Lower bounds from smaller clusters, for a biexciton with hole masses 2 and 1.5 and electron mass 1 in a plane

Four point charges move in a continuous plane, with H = Σ pᵢ²/2mᵢ + Σᵢ<ⱼ qᵢqⱼ/rᵢⱼ and ħ = 1. Particles 1 to 4 have charges +1, +1, −1, −1 and masses 2, 1.5, 1, 1. E is the bottom of the spectrum, at zero total momentum, with identical particles symmetric in space. Labels such as 13 name groups of particles. Bound E by splitting H.

Bounds are rounded outwards (lower ones down, upper ones up). Gaps, and percentages of them, come from the printed numbers.

If H is split into pieces, E is at least the sum of their ground energies. An attraction −g/r with kinetic energy νk²/2, where the momentum k is conjugate to the separation, has the ground energy −2g²/ν. An isolated pair has ν = 1/mᵢ + 1/mⱼ:
attracting pairs | g | ν | energy alone
13, 14 | 1 | 1.5 | −4/3
23, 24 | 1 | 5/3 | −1.2

Drop the repulsions (12, 34) and divide each particle's kinetic energy equally among its attractions. Rounded down, the pairs get ν₁₃ = ν₁₄ = 0.75; ν₂₃ = ν₂₄ = 5/6, so E ≥ −2[2 × 1/0.75 + 2 × 1/(5/6)] ≥ −10.1334. Better, particle 1 gives 0.5 to 13 and 0.5 to 14; 2 gives 0.5 to 23 and 0.5 to 24; 3 gives 0.54 to 13 and 0.46 to 23; 4 gives 0.54 to 14 and 0.46 to 24. Then ν₁₃ = ν₁₄ = 0.79; ν₂₃ = ν₂₄ = 0.7933, and E ≥ −2[2 × 1/0.79 + 2 × 1/0.7933] ≥ −10.1056.

At zero total momentum p₁ can be eliminated, and any combination Σcₙpₙ with cⱼ − cᵢ = 1 (and c₁ = 0) is conjugate to the separation of i and j. A semidefinite program picks
k₁₃ = 0.479p₂ + p₃ + 0.303p₄, ν₁₃ = 1.109
k₁₄ = 0.479p₂ + 0.303p₃ + p₄, ν₁₄ = 1.109
k₂₃ = −0.53p₂ + 0.47p₃ − 0.158p₄, ν₂₃ = 1.168
k₂₄ = −0.53p₂ − 0.158p₃ + 0.47p₄, ν₂₄ = 1.168
To three decimals, Σνk² is 1.165p₂² + 1.498p₃² + 1.498p₄² + 0.998p₂·p₃ + 0.998p₂·p₄ + 0.997p₃·p₄, and twice the kinetic energy is 1.167p₂² + 1.5p₃² + 1.5p₄² + p₂·p₃ + p₂·p₄ + p₃·p₄. Unrounded, the latter minus the former is positive semidefinite. So E ≥ −2[2 × 1/1.109 + 2 × 1/1.168] ≥ −7.0316.

A triple can also keep part of a repulsion. Each takes a positive part of the kinetic form, which fixes its three ν (rounded here, with their shares of the isolated values; the rest of each is spent in triples that lack that pair). Its energy is at least inf (hφ)/φ for its Hamiltonian h and any φ > 0 (Barta). Here log φ is a polynomial of 255 terms in compactified distances, and Bernstein expansions verify the infimum. With optimized shares:
134: potential −0.5/r₁₃ − 0.5/r₁₄ + 0.56/r₃₄, with ν₁₃ = 0.6583 (44%), ν₁₄ = 0.6583 (44%), ν₃₄ = 0.2198 (11%). Its pair 13 alone would have −0.7595, and the triple is above −0.84381.
234: potential −0.42/r₂₃ − 0.42/r₂₄ + 0.44/r₃₄, with ν₂₃ = 0.6254 (38%), ν₂₄ = 0.6254 (38%), ν₃₄ = 0.1402 (7.0%). Its pair 23 alone would have −0.5641, and the triple is above −0.66455.
123 (and likewise 124): potential −0.5/r₁₃ − 0.58/r₂₃ + 0.5/r₁₂, with ν₁₃ = 0.7733 (52%), ν₂₃ = 0.9360 (56%), ν₁₂ = 0.1274 (11%). Its pair 23 alone would have −0.7188, and the triple is above −0.88977.
So E ≥ −0.84381 − 0.66455 − 2 × 0.88977 ≥ −3.2879.

From above, 200 correlated Gaussians give E ≤ −2.7890, in ball arithmetic. Relative to that energy:
pieces | E ≥ | gap | seconds
pairs, equal shares | −10.1334 | 263% | –
pairs, tuned shares | −10.1056 | 262% | –
pairs, mixed momenta | −7.0316 | 152% | 0.02
triples | −3.2879 | 18% | 140
Thus −3.2879 ≤ E ≤ −2.7890, from the row for triples. Triples close 88% of the gap that pairs leave.

The rest is uncertified. The triples' own trial energies add up to −3.2466, so up to about 8.3% of their gap comes from bounding them, and the rest from the splitting. With the repulsions dropped, the best triples would give about −6.71. In the Gaussian state the repulsion is 1.11 (12) and 1.09 (34), or 52% of the pairs' gap of 4.2426. Each triple's mean in that state exceeds its bound. The last column is the loss, relative to |E|, of the best splitting without that triple and its copies.
triple | mean | excess, over all copies | loss without it
134 | −0.70373 | 0.14008 | 10%
234 | −0.53474 | 0.12981 | 7.4%
123 (×2) | −0.77528 | 0.22898 | 56%

The relaxations' optimal ⟨1/r⟩, beside the Gaussian state's:
pairs | coupling | pairs' optimum | triples' optimum | Gaussians
12 | +1 | dropped | 1.0 | 1.11
13, 14 | −1 | 3.61 | 2.2 | 2.03
23, 24 | −1 | 3.42 | 2.0 | 1.86
34 | +1 | dropped | 0.88 | 1.09